A local average in the spin-1 Ising antiferromagnet in a field on the honeycomb lattice

The infinite honeycomb lattice has sites A and B in each cell (x,y). The bonds are A–B, A–B(−1,0), A–B(0,−1) and their translates, where a bare letter means cell 0. Each site has a spin σ = +1, 0 or −1. The Boltzmann weight has a factor (2/3)^(σᵢσⱼ) for each bond and 3^σᵢ for each site. Bound ⟨σᵢ⟩ on site A, averaged over the lattice's symmetries, in any periodic Gibbs state.

Bounds are rounded outwards (lower ones down, upper ones up), and the gaps between them come from the printed numbers.

Averaging over lattice symmetries keeps a state Gibbs. In a Gibbs state any finite set of free sites has Boltzmann probabilities given its boundary (the Dobrushin–Lanford–Ruelle equations), but the boundary's distribution is unknown. So any quantity's average lies between its least and greatest conditional mean, and terms that average to zero by symmetry may be added to it first. The tables give these conditional means, with one boundary state for each distinct row of means, and in each ⟨X⟩ is the wanted average.

Let site 0 = A be free, with the boundary 1 = B, 2 = B(−1,0), 3 = B(0,−1). Take X = σ₀, Y = (σ₁ + σ₂ + σ₃)/3, V = σ₀² and W = (σ₁² + σ₂² + σ₃²)/3. By symmetry ⟨X⟩ = ⟨Y⟩ and ⟨V⟩ = ⟨W⟩.
boundary | odds +:0:− | X | Y | V | W | X − (17/54)(X − Y) − (8/55)(V − W) | X − (5/12)(X − Y)
+++ | 64:72:81 | −17/217 | 1 | 145/217 | 1 | 0.309398 | 0.371
++0 | 16:12:9 | 7/37 | 2/3 | 25/37 | 2/3 | 0.338 | 0.388
++− | 4:2:1 | 3/7 | 1/3 | 5/7 | 1 | 0.440 | 7/18
+00 | 4:2:1 | 3/7 | 1/3 | 5/7 | 1/3 | 0.343 | 7/18
+0− | 9:3:1 | 8/13 | 0 | 10/13 | 2/3 | 0.407 | 0.359
+−− | 81:18:4 | 77/103 | −1/3 | 85/103 | 1 | 0.433 | 0.297
000 | 9:3:1 | 8/13 | 0 | 10/13 | 0 | 0.310 | 0.359
00− | 81:18:4 | 77/103 | −1/3 | 85/103 | 1/3 | 0.336 | 0.297
0−− | 729:108:16 | 713/853 | −2/3 | 745/853 | 2/3 | 0.333 | 0.210
−−− | 6561:648:64 | 0.893 | −1 | 0.911 | 1 | 0.310 | 0.104
X − (17/54)(X − Y) − (8/55)(V − W) is least at +++, so ⟨X⟩ ≥ 0.3093. X − (5/12)(X − Y) is greatest at ++− and +00, so ⟨X⟩ ≤ 7/18.

Let sites 0 = B(−1,0) and 1 = A be free, with the boundary 2 = A(−1,0), 3 = A(−1,1), 4 = B, 5 = B(0,−1). Take X = (σ₀ + σ₁)/2, Y = (σ₂ + σ₃ + σ₄ + σ₅)/4, V = σ₀σ₁ and W = (σ₀σ₂ + σ₀σ₃ + σ₁σ₄ + σ₁σ₅)/4. By symmetry ⟨X⟩ = ⟨Y⟩ and ⟨V⟩ = ⟨W⟩.
boundary | X | Y | V | W | X − (89/266)(X − Y) + (14/59)(V − W) | X − (13/45)(X − Y) + (3/56)(V − W)
++++ | 0.1433 | 1 | −0.1480 | 0.1433 | 0.361 | 0.3752
+++0 | 185/782 | 3/4 | −44/391 | 54/391 | 0.349 | 0.371
+++− | 9/29 | 1/2 | −1/11 | 9/638 | 0.349 | 0.360
++0− | 70/193 | 1/4 | −0.0801 | −0.1876 | 0.350 | 0.336
++−− | 0.3975 | 0 | −0.0758 | −0.4304 | 0.3486 | 0.302
+0+0 | 24/71 | 1/2 | −1/71 | 12/71 | 0.349 | 0.375
+0+− | 215/511 | 1/4 | 31/511 | 0.073 | 0.361 | 0.371
+00− | 112/233 | 0 | 0.111 | −0.112 | 0.373 | 0.354
+0−− | 0.521 | −1/4 | 0.142 | −0.346 | 0.379 | 0.324
+−+− | 58/113 | 0 | 83/452 | 0 | 0.385 | 0.375
+−0− | 0.582 | −1/4 | 0.272 | −0.169 | 0.408 | 0.365
+−−− | 0.6284 | −1/2 | 0.3295 | −0.3954 | 0.423 | 0.341
0−0− | 0.658 | −1/2 | 0.390 | −0.329 | 0.441 | 0.362
0−−− | 0.710 | −3/4 | 0.471 | −0.549 | 0.464 | 0.343
−−−− | 0.767 | −1 | 0.568 | −0.767 | 0.493 | 0.328
X − (89/266)(X − Y) + (14/59)(V − W) is least at ++−−, so ⟨X⟩ ≥ 0.3486. X − (13/45)(X − Y) + (3/56)(V − W) is greatest at ++++, so ⟨X⟩ ≤ 0.3752.

Using every such identity gives a linear program for the boundary states' probabilities. Each row below adds one set of free sites, which replaces any that it contains. Gaps are relative to |⟨σᵢ⟩|, which is 0.362 at the last row's midpoint.
region added | unknowns | ⟨σᵢ⟩ ≥ | ⟨σᵢ⟩ ≤ | gap | time
each single site | 10 | 0.309 | 0.389 | 22% | 0.02 s
B(−1,0), A | 27 | 0.350 | 0.374 | 6.6% | 0.02 s
B(0,−1), A(1,−1), A | 135 | 0.3572 | 0.3658 | 2.4% | 0.05 s
A, B, A(1,0), A(0,1) | 138 | 0.3572 | 0.3650 | 2.2% | 0.08 s
B(0,−1), A(1,−1), A, B, A(1,0) | 543 | 0.3596 | 0.3642 | 1.3% | 4 s
B(0,−1), A(1,−1), B(1,−1), A, B, A(1,0) | 230 | 0.3596 | 0.3642 | 1.3% | 1 s

In row 3, the range is [0.0131, 0.7185] from one region and its own symmetries alone, [0.3503, 0.3712] with identities between single sites and [0.3572, 0.3662] with those between pairs. The largest shifts, in total variation, that each neighbour alone can cause in a site's distribution sum to as much as 3×60/217 ≈ 0.829, so Dobrushin's criterion proves the Gibbs state unique. With the weight (2/3)^(σᵢσⱼ) changed to w^(σᵢσⱼ), row 3 gives [0.0576, 0.1810] at w = 1/3, [0.2034, 0.2604] at w = 1/2, [0.4636, 0.4644] at w = 4/5 and [0.5217, 0.5219] at w = 7/8.